Laser alignment of cyclopropyl isothiocyanate at 20 GW/cm²

Treat cyclopropyl isothiocyanate (SMILES S=C=NC1CC1), with the dihedral H–C–N–C near 0°, as a rigid rotor with polarizabilities 19.35, 8.89 and 8.5 Å³ along its principal axes of inertia a, b and c (B3LYP/def2-SVPD), in a linearly polarized, nonresonant laser. With no angular momentum about the polarization, a state is a function of the polarization's direction n = (x, y, z) in that frame. In GHz, with L = −i n×∇ on the unit sphere, rounded rotational constants, a coupling of 0.3163 per Å³·GW/cm² and an isotropic shift dropped,

H = 16.83 L_x² + 1.103 L_y² + 1.079 L_z² − 68.6x² − 2.5y².

Ignoring nuclear spin, bound the ground level E, the distance δ to the lowest level that is odd under n → −n, and the alignment ⟨x²⟩. All claims are about this model, not about experiment.

Bounds, including derived ones, are rounded outwards (lower ones down, upper ones up). Percentages come from the printed numbers.

Write X = x², Y = y² and Z = z², so that X + Y + Z = 1. Since ‖(iL_x − w·yz)ψ‖² ≥ 0, L_x² ≥ w(Z − Y) − w²YZ for any real w, and cyclically for the other axes. The choices w = (−0.026, 7.316, −7.294) give

16.83 L_x² ≥ −0.43758(Z − Y) − 0.01137708YZ,
1.103 L_y² ≥ 8.069548(X − Z) − 59.036813168ZX,
1.079 L_z² ≥ −7.870226(Y − X) − 57.405428444XY,

so H ≥ U ≈ −52.66X − 9.933Y − 8.507Z − 0.011YZ − 59.037ZX − 57.405XY. A quadratic on a triangle is lowest at a corner, or at a stationary point of an edge or of the inside. The corners give −52.660, −9.933 and −8.507, and the stationary points −53.598 at (0.874, 0, 0.126) and −53.598 at (0.872, 0.128, 0). Hence E ≥ −53.60, where the potential alone gives −68.6.

The table shows what each square is worth, with the other w's optimized again. If the w's add to zero, U is the local energy of the exponential of a quadratic form, as in Barta's method. Slack is the distance to the best upper bound below, −52.587433706, relative to the zero-point energy 16.0.

choice | bound | slack
all three free | −53.60 | 6.3%
sum zero: (−0.025, 7.3, −7.275) | −53.60 | 6.3%
without 16.83 L_x² | −53.60 | 6.3%
without 1.103 L_y² | −58.17 | 35%
without 1.079 L_z² | −58.01 | 34%

Here the third free parameter gains almost nothing over Barta's form.

From above, |x|⁶ has ⟨x²⟩ = 13/15 and energy 2.182·36/11 − 68.6·13/15 − 2.5/15, so E ≤ −52.47, too high by 0.73% of the zero-point energy. To converge, keep the spherical harmonics of one parity up to degree J (Ritz's upper bound), and among the rest replace the potential by −68.6. That lowers H and leaves only degree J + 2 coupled, while higher degrees lie above 1.079(J + 4)(J + 5) − 68.6.

J (even, odd) | E | odd level | δ | time
0, 1 | [−71, −23] | [−67, −39] | [−44, 32] | 10 ms
2, 3 | [−62, −47] | [−56.0, −50.5] | [−9, 12] | 10 ms
4, 5 | [−53.4, −51.9] | [−52.72, −52.42] | [−0.9, 1.0] | 20 ms
6, 7 | [−52.606, −52.554] | [−52.5894, −52.5816] | [−0.036, 0.025] | 20 ms
8, 9 | [−52.58768, −52.58667] | [−52.58718, −52.58706] | [−0.0006, 0.0007] | 30 ms
10, 11 | [−52.587436, −52.587425] | [−52.58715326, −52.58715239] | [0.000271, 0.000284] | 40 ms
12, 13 | [−52.587433718, −52.587433653] | [−52.587153128, −52.587153120] | [0.000280525, 0.000280598] | 70 ms
14, 15 | [−52.587433710, −52.587433706] | [−52.587153128, −52.587153124] | [0.000280578, 0.000280586] | 100 ms

This passes the three squares at J = 4. Without the laser δ would be 2.182, so it is now 0.00013 of that. E is concave in the coefficient 68.6 of −x², with slope −⟨x²⟩. It is at least −51.97702 at 67.9 and −53.19832 at 69.3, and at most −52.58743 midway. So (−51.97702 + 52.58743)/0.7 ≤ ⟨x²⟩ ≤ (−52.58743 + 53.19832)/0.7, and the a axis of cyclopropyl isothiocyanate has 0.87201 ≤ ⟨x²⟩ ≤ 0.87270. The last Ritz state has means (0.872, 0.064, 0.064) for (X, Y, Z), uncertified.

Gaps and ratios use the printed bounds unless stated. Intermediate decimals and uncertified values are each rounded from full precision.